The saturation field of the Hubbard model with exchange on a chain with triangles and three sites per cell

Spin-½ electrons move on an infinite one-dimensional lattice with sites A, B and C in each cell. Each cell's bonds, with the far end's cell offset in brackets, are of four types:
  α: A–C, A–C(1)
  β: B–C
  γ: A–A(1)
  δ: C–C(1)
Coordination numbers are 4 for A, 1 for B, and 5 for C.

  H = Σ_bonds [−t T_ij + J S_i·S_j] + Σ_sites U d_i,

with T_ij = Σ_σ (c†_iσ c_jσ + h.c.), n_i = n_i↑ + n_i↓, d_i = n_i↑ n_i↓ and S_i the spin at i. Here t = 1, J = 0.5 and U = 6. There is n = 1 electron per site. A field adds −ω times the total Sᶻ. What is the least ω = ω_c at which the state with all spins up is a ground state?

Bounds are rounded outwards (lower ones down, upper ones up), and Lanczos's values of Δ up. Percentages come from the printed bounds.

A lower bound on ω_c. The polarized state cannot hop, and is an eigenstate of H with energy 5/24 per site. If one flipped spin changes H by Δ, a dilute gas of them wins for ω < −Δ. Apply S⁻_C, summed over the cells R with phase exp(ikR) at k = π. Lanczos's recursion from this state has the diagonal elements −1.75, 4399/900, ≈4.8740, ≈5.0806, ≈4.8634 and squared couplings 14.0625, ≈16.423, ≈11.164, ≈8.8263. Numbers marked ≈ are rounded from exact fractions, which the later steps use. Two vectors give Δ ≤ −3.4388, and further ones −3.8143, −3.8849 and −3.8954.
A larger basis has every configuration, up to translation, that H reaches in a few steps from a flip within one site. With 155 of them, the lowest Δ is about −2.577 at k = 0, −2.702 at π/6, −3.022 at π/3, −3.407 at π/2, −3.722 at 2π/3, −3.879 at 5π/6 and −3.898 at π. At k = π the proved bounds are:
steps | configurations | ω_c is at least
1 | 13 | 3.5846
2 | 29 | 3.8501
3 | 47 | 3.8913
4 | 65 | 3.8972
6 | 101 | 3.8981
Going on to 209 configurations adds nothing at this precision.
The flip can also fall apart. A hole at k = 5π/6 changes H by at most −3.0346, and a distant down electron at k = 0 by at most 1.3204, so ω_c ≥ 1.7142, which is no better.

An upper bound. Spread the terms of one cell of H − ωSᶻ − μ Σ n_i over equivalent places in a cluster operator h, or in several (I, II, …). The whole is then a positive sum of symmetric copies of these, so if all spins up is lowest in each, it is an exact ground state. The table has the least ω for which this was proved, with each type of term's total shared equally and with the shares optimized. In equal sharing, each of several clusters counts once for every symmetric copy that it has per cell. Sites are named by position, so B1 is site B of cell 1.
row | sites | bonds | equal weights | optimized | excess over 3.8981 | seconds
(a) | B0 C0; A0 C0; A0 A1; C0 C1 | 1β; 1α; 1γ; 1δ | 9.310 | 7.384 | 89% | <0.1
(b) | A0 C0 C1; A0 A1 C1; A0 B0 C0 | 2α 1δ; 2α 1γ; 1α 1β | 10.261 | 4.980 | 28% | 0.2
(c) | A0 B0 C0; B0 C0 C1; A0 A1 C1 | 1α 1β; 1β 1δ; 2α 1γ | 8.745 | 5.758 | 48% | 0.2
(d) | A0 C0 A1 C1; A0 A1 B1 C1 | 3α 1γ 1δ; 2α 1β 1γ | 5.402 | 4.754 | 22% | 0.2
(e) | A0 A1 B1 C1; B0 C0 B1 C1 | 2α 1β 1γ; 2β 1δ | 6.212 | 5.723 | 47% | 0.2
(f) | A0 C0 A1 B1 C1 | 3α 1β 1γ 1δ | 5.211 | 4.688 | 20% | 0.2
(g) | A0 C0 A1 B1 C1 C2 | 4α 1β 1γ 2δ | 5.773 | 4.324 | 11% | 0.5
(h) | A0 C0 A1 B1 C1 A2 C2 | 5α 1β 2γ 2δ | 5.667 | 4.222 | 8.3% | 3

Row (a), with sites numbered from 1 as listed, has bonds β 12 in I, α 12 in II, γ 12 in III and δ 12 in IV. At ω = 7.4 and μ = 2.998, take
  h on I = −T_12 + 0.5 S_1·S_2 + 6 d_1 − 0.031 d_2 − 2.998 n_1 + 0.015 n_2 − 7.4 Sᶻ_1 − 0.588 Sᶻ_2.
  h on II = −2 T_12 + S_1·S_2 + 3.416 d_1 + 2.597 d_2 − 1.769 n_1 − 1.36 n_2 − 3.725 Sᶻ_1 − 3.383 Sᶻ_2.
  h on III = −T_12 + 0.5 S_1·S_2 + 2.584(d_1 + d_2)/2 − 1.229(n_1 + n_2)/2 − 3.675(Sᶻ_1 + Sᶻ_2)/2.
  h on IV = −T_12 + 0.5 S_1·S_2 + 3.434(d_1 + d_2)/2 − 1.653(n_1 + n_2)/2 − 3.429(Sᶻ_1 + Sᶻ_2)/2.
All spins up has −6.852, −6.433, −2.9415 and −3.2425. With Sᶻ lower by ½, 1, 3/2, … the lowest levels exceed that by about 0.0009, 0.003, 6.34, 7.99 on I; 0.95, 0.007, 4.52, 7.11 on II; 0.41, 0.004, 2.25, 3.68 on III; 0.56, 0.003, 2.27, 3.43 on IV. So ω_c ≤ 7.4. The table's 7.384 has a separate certificate, not shown, with less rounded coefficients.

Row (e) has bonds α 14 24, β 34, γ 12 in I and β 12 34, δ 24 in II. At ω = 5.73 and μ = 1.619, take
  h on I = −2(T_14 + T_24)/2 − 0.097 T_34 − T_12 + (S_1·S_4 + S_2·S_4)/2 + 0.07 S_3·S_4 + 0.5 S_1·S_2 + 6(d_1 + d_2)/2 + 0.063 d_3 + 0.972 d_4 − 1.619(n_1 + n_2)/2 − 0.336 n_3 − 0.793 n_4 − 5.73(Sᶻ_1 + Sᶻ_2)/2 − 0.689 Sᶻ_3 − 2.219 Sᶻ_4.
  h on II = −0.903(T_12 + T_34)/2 − T_24 + 0.43(S_1·S_2 + S_3·S_4)/2 + 0.5 S_2·S_4 + 5.937(d_1 + d_3)/2 + 5.028(d_2 + d_4)/2 − 1.283(n_1 + n_3)/2 − 0.826(n_2 + n_4)/2 − 5.041(Sᶻ_1 + Sᶻ_3)/2 − 3.511(Sᶻ_2 + Sᶻ_4)/2.
All spins up has −6.6745 and −6.1525. The levels exceed that by about 0.0009, 0.002, 0.09, 0.67, 1.32, 3.31, 6.33, 8.64 on I; 0.002, 0.003, 1.26, 2.38, 3.83, 4.98, 6.73, 8.55 on II. So ω_c ≤ 5.73. The table's 5.723 has a separate certificate.

Row (g) has bonds α 12 15 35 36, β 45, γ 13, δ 25 56. At ω = 4.33 and μ = 2.024, take
  h = −0.596(T_12 + T_36)/2 − 1.404(T_15 + T_35)/2 − T_45 − T_13 − (T_25 + T_56)/2 + 0.298(S_1·S_2 + S_3·S_6)/2 + 0.702(S_1·S_5 + S_3·S_5)/2 + 0.5 S_4·S_5 + 0.5 S_1·S_3 + 0.5(S_2·S_5 + S_5·S_6)/2 + 6(d_1 + d_3)/2 + 6 d_4 + 1.009(d_2 + d_6)/2 + 4.991 d_5 − 2.024(n_1 + n_3)/2 − 2.024 n_4 − 0.121(n_2 + n_6)/2 − 1.903 n_5 − 4.33(Sᶻ_1 + Sᶻ_3)/2 − 4.33 Sᶻ_4 − 1.606(Sᶻ_2 + Sᶻ_6)/2 − 2.724 Sᶻ_5.
All spins up has −11.942. The levels exceed that by about 0.16, 0.002, 0.004, 0.39, 0.87, 1.26, 2.49, 3.75, 6.19, 7.66, 11.51, 12.99. So ω_c ≤ 4.33. The table's 4.324 has a separate certificate.

Row (h) is best, and equal weights reach only 5.211. Result: 3.8981 ≤ ω_c ≤ 4.222. So no larger complex can lie more than 0.3239 per flip below the best of the trial states. The upper bound comes from row (h), by a separate certificate that is not shown.